Particular solutions in a convex pentagon

The vertices are A(0, 0), B(2, 0), C(8, 3), D(7, 4) and E(1, 4), anticlockwise. Enclose the lowest eigenvalues of the continuum −∇² with hard walls.

Bounds are rounded outwards (lower ones down, upper ones up), and the relative error ε is rounded up.

In polar coordinates about a corner, with θ = 0 on the next side and continuous across the polygon, write [ν] = J_ν(1.12r) sin νθ. If ν is a multiple of 180°/angle, this vanishes on both adjacent sides. The sum u of the terms below solves −∇²u = 1.12²u exactly, and is fitted to be small on the walls. Every fit starts from an accurate finite-element estimate of the level.

corner | angle | terms | r, θ at (2.5, 2) | value there
A | 75.96° | −0.69[2.370] − 0.25[4.739] | 3.202, 38.7° | −0.3177
B | 153.43° | 0.8[1.173] + 0.38[2.346] − 0.4[3.519] + 0.16[4.693] | 2.062, 49.4° | 0.4762
C | 71.57° | 0.07[2.515] − 0.19[5.030] | 5.590, 55.3° | 0.0633
D | 135° | −0.09[4/3] + 0.13[8/3] − 0.23[4] − 0.61[16/3] | 4.924, 24.0° | −0.1926
E | 104.04° | 1.97[1.730] − 0.53[3.460] + 0.6[5.190] | 2.500, 50.9° | 0.9734

side | u at its midpoint, corner by corner | proved bound on its size along the side
AB | 0.0023 − 0.0253 + 0.0228 = −0.0002 | 0.0094
BC | −0.0580 + 0.0764 − 0.0295 = −0.0111 | 0.012
CD | −0.0133 + 0.0043 + 0.0126 = 0.0036 | 0.0083
DE | 0.1880 − 0.2075 + 0.0075 = −0.0120 | 0.013
EA | 0.2118 + 0.0071 − 0.2195 = −0.0006 | 0.0082

On the disc of radius 1.55 about (2.5, 2), the angular mean of u is 1.003 J₀(1.12r), whose square integrates to 1.003²π×1.55²(J₀² + J₁²), with J₀ = 0.377 and J₁ = 0.580 at the rim. So ‖u‖ ≥ 1.90. Then ε = (wall maximum)√area/‖u‖ ≤ 0.013√20.5/1.90 ≤ 0.031, and Moler–Payne puts a level between 1.12²/(1 ± ε), in [1.216, 1.295]. It is λ₁, since finite elements prove λ₂ ≥ 2.20. Longer sums, with the wavenumber refitted, give:

terms | relative error ε | lower | upper | time
16 | 0.020 | 1.223 | 1.274 | 0.2 s
24 | 0.00091 | 1.2481 | 1.2504 | 0.2 s
32 | 0.00016 | 1.24904 | 1.24945 | 0.2 s
40 | 5.3×10⁻⁶ | 1.249239 | 1.249253 | 0.4 s
48 | 6.2×10⁻⁷ | 1.2492453 | 1.2492469 | 0.5 s

With one corner left out and all 32 terms placed at the others, ε is 0.022 without B (ν = 1.173), 0.0072 without E (ν = 1.730), 0.0024 without D (ν = 4/3), 0.00084 without A (ν = 2.370) and 0.00019 without C (ν = 2.515).

Higher levels are enclosed in the same way, and numbered by finite-element bounds on their neighbours.

level | the one before ≤ | the next ≥ | ε, 48 terms | enclosure
2 | 1.25 | 3.25 | 7.5×10⁻⁶ | 2.227643 to 2.227678
3 | 2.23 | 3.73 | 2.7×10⁻⁵ | 3.29372 to 3.29391
4 | 3.30 | 4.64 | 1.7×10⁻⁵ | 3.79101 to 3.79115